Thermal correlation of the spin-½ Heisenberg antiferromagnet on the chain with third neighbours at T = 12

The infinite chain with third neighbours has a site at each integer. Sites that differ by 1 share a bond of type 1, and those that differ by 3 share a bond of type 2. Each site has Pauli matrices σ = (X, Y, Z), and H is the sum of σᵢ·σⱼ over bonds of type 1 and 2 σᵢ·σⱼ over bonds of type 2. Bound ⟨Z₁Z₂⟩, where spin 1 is on the site at 0 and spin 2 is on the site at 3, in any equilibrium state at temperature T = 12 that has all of H's symmetries.

Bounds are rounded outwards (lower ones down, upper ones up), unless marked "about". Gaps come from the printed numbers.

In equilibrium no local operator a can lower the free energy, which gives the energy–entropy balance ⟨a†[H,a]⟩/T ≥ ⟨a†a⟩ ln(⟨a†a⟩/⟨aa†⟩). The right side is convex, and so at least its tangent (1 + t)⟨a†a⟩ − c⟨aa†⟩ whenever c ≥ eᵗ.

Let spins 3, 4, 5, 6, 7 and 8 be those at positions 1, −1, −3, 4, 2 and 6. Then [H, Z₁] = −2iY₁X₃ − 2iY₁X₄ + 2iX₁Y₃ + 2iX₁Y₄ − 4iY₁X₂ − 4iY₁X₅ + 4iX₁Y₂ + 4iX₁Y₅, and so on. Symmetry, with complex conjugation, reduces the averages needed below to m₁ = ⟨Z₁Z₂⟩, m₂ = ⟨Z₁Z₃⟩, m₃ = ⟨Z₂Z₄⟩, m₄ = ⟨Z₂Z₃⟩ and m₅ = ⟨Z₂Z₅⟩. Each inequality is scaled to whole numbers.

For a lower bound:
a = X₂ − X₁ − iY₁Z₂ + iZ₁Y₂ has ⟨a†a⟩ = 4 − 12m₁, ⟨aa†⟩ = 4 + 4m₁ and ⟨a†[H,a]⟩ = 32 − 144m₁ − 48m₂ + 24m₃ + 24m₄ + 48m₅, and with t = 3/2, c = 9/2 gives 16 + 54m₁ − 6m₂ + 3m₃ + 3m₄ + 6m₅ ≥ 0.
The positive operator (1 − X₂X₅)(1 − Y₂Y₅) gives 1 − 3m₅ ≥ 0.
The positive operator (1 − X₂X₃)(1 − Y₂Y₃) gives 1 − 3m₄ ≥ 0.
The positive operator (1 − X₂X₄)(1 − Y₂Y₄) gives 1 − 3m₃ ≥ 0.
Added with weights 1, 2, 1, 1, these make 20 + 54m₁ − 6m₂ ≥ 0. As no m exceeds 1 in size, m₁ ≥ −13/27, about −0.481.

For an upper bound:
a = X₁X₂ + Y₁Y₂ + Z₁Z₂ has ⟨a†a⟩ = 3 − 6m₁, ⟨aa†⟩ = 3 − 6m₁ and ⟨a†[H,a]⟩ = −48m₁ − 48m₂ + 24m₃ + 24m₄ + 48m₅, and with t = 0, c = 1 gives −2m₁ − 2m₂ + m₃ + m₄ + 2m₅ ≥ 0.
a = X₂ − X₁ + iY₁Z₂ − iZ₁Y₂ has ⟨a†a⟩ = 4 + 4m₁, ⟨aa†⟩ = 4 − 12m₁ and ⟨a†[H,a]⟩ = −32 − 80m₁ − 48m₂ − 8m₃ − 8m₄ − 16m₅, and with t = 1/2, c = 5/3 gives −3 − 49m₁ − 6m₂ − m₃ − m₄ − 2m₅ ≥ 0.
Added with weights 1, 1, these make −3 − 51m₁ − 8m₂ ≥ 0. As no m exceeds 1 in size, m₁ ≤ 5/51, about 0.098.

Imposing this for every a on k connected sites, at 12 equally spaced t up to ±1.1, with stationarity and positive density matrices on k + 1 sites, is a semidefinite program. Gaps are relative to the size of a 14-site cluster's uncertified −0.18.
k | shapes of k sites | unknown averages | m₁ ≥ | m₁ ≤ | gap | time
1 | 1 | 2 | −1.000 | 0.334 | 741% | 0.5 s
2 | 2 | 5 | −0.406 | −0.066 | 189% | 0.2 s
3 | 4 | 52 | −0.310 | −0.108 | 112% | 2 s

At k = 3, the range is [−0.667, 0.334] without the balance inequalities, [−0.667, −0.097] with only the negative t, [−0.310, −0.089] with only the positive t, and [−0.328, −0.105] with four t up to ±0.9. Leaving out stationarity changes neither end by as much as 0.001. At other temperatures, with the t spaced to suit, it is [−0.049, −0.039] at T = 48, [−0.116, −0.071] at T = 24, [−0.588, −0.111] at T = 6 and [−0.654, −0.081] at T = 3.